The saturation field of a spin-½ Heisenberg strip with three sites, two triangles and two pentagons per cell

Each cell n ∈ ℤ has spins aₙ, bₙ and cₙ of length ½ (ħ = 1), and

H = H₀ − h Sᶻ_total, with H₀ = Σₙ [aₙ·bₙ + cₙ·bₙ₊₁ + aₙ·cₙ + aₙ·bₙ₊₁ + bₙ·cₙ + cₙ·aₙ₊₂].

Bracket h_sat, the least h at which the polarized state is a ground state.

Upper bounds are rounded up.

The polarized state has ⟨H₀⟩ = 1.5 per cell. A magnon (one spin lowered by a step) of momentum k costs an eigenvalue of h + T, where the Hermitian matrix T has

T_aa = −2, T_bb = −2, T_cc = −2, T_ab = 0.5 (1 + e^(ik)), T_ac = 0.5 (1 + e^(−2ik)), T_bc = 0.5 (1 + e^(−ik)).

With u = cos k, det(h + T) = h³ − 6h² − u²h − uh + 11h + u³ + 3u² + 2u − 6. This is h(h − 3)² at k = 0 and (h − 2)(h − 3)(h − 1) at k = π. Over all k, the largest root in h occurs at k ≈ 0.243π. Below it a magnon lowers the energy, so h_sat ≥ h₁ ≈ 3.23031.

For each spin let ν = ½ − Sᶻ and β = S⁺. Then, summing the quadratic form over sites, H = const + β†(h + T)β + V, with

V = Σₙ [ν(aₙ)ν(bₙ) + ν(cₙ)ν(bₙ₊₁) + ν(aₙ)ν(cₙ) + ν(aₙ)ν(bₙ₊₁) + ν(bₙ)ν(cₙ) + ν(cₙ)ν(aₙ₊₂)].

Every part is nonnegative at h₁, so h_sat = h₁ exactly.

For comparison, H is the sum of the translates of

K = (1/2) (a₂·b₂ + a₃·b₃ + c₁·b₂ + c₂·b₃) + a₂·c₂ + a₂·b₃ + b₂·c₂ + c₁·a₃ − h[(1/2) (aᶻ₂ + aᶻ₃ + bᶻ₂ + bᶻ₃ + cᶻ₁ + cᶻ₂)],

whose polarized state lies below all its states with 1, 2, 3 and 4 magnons beyond h ≈ 3.6715, 3.163, 2.542 and 1.581 respectively (no larger number needs more than the highest of these), so h_sat ≤ 3.672. Adding to K the best terms that cancel between translates gives 3.23032.

With coupling g on cₙ·aₙ₊₂, the cluster a₁…b₃ confirms each h₁ as h_sat to 0.00001:

g | h₁ | reached at
−1 | 3 | k = 0
0.25 | 3 | k = 0
0.5 | 3.0231 | k ≈ 0.186π
1.5 | 3.5593 | k ≈ 0.203π
2 | 4 | k = 0
3 | 5 | k = 0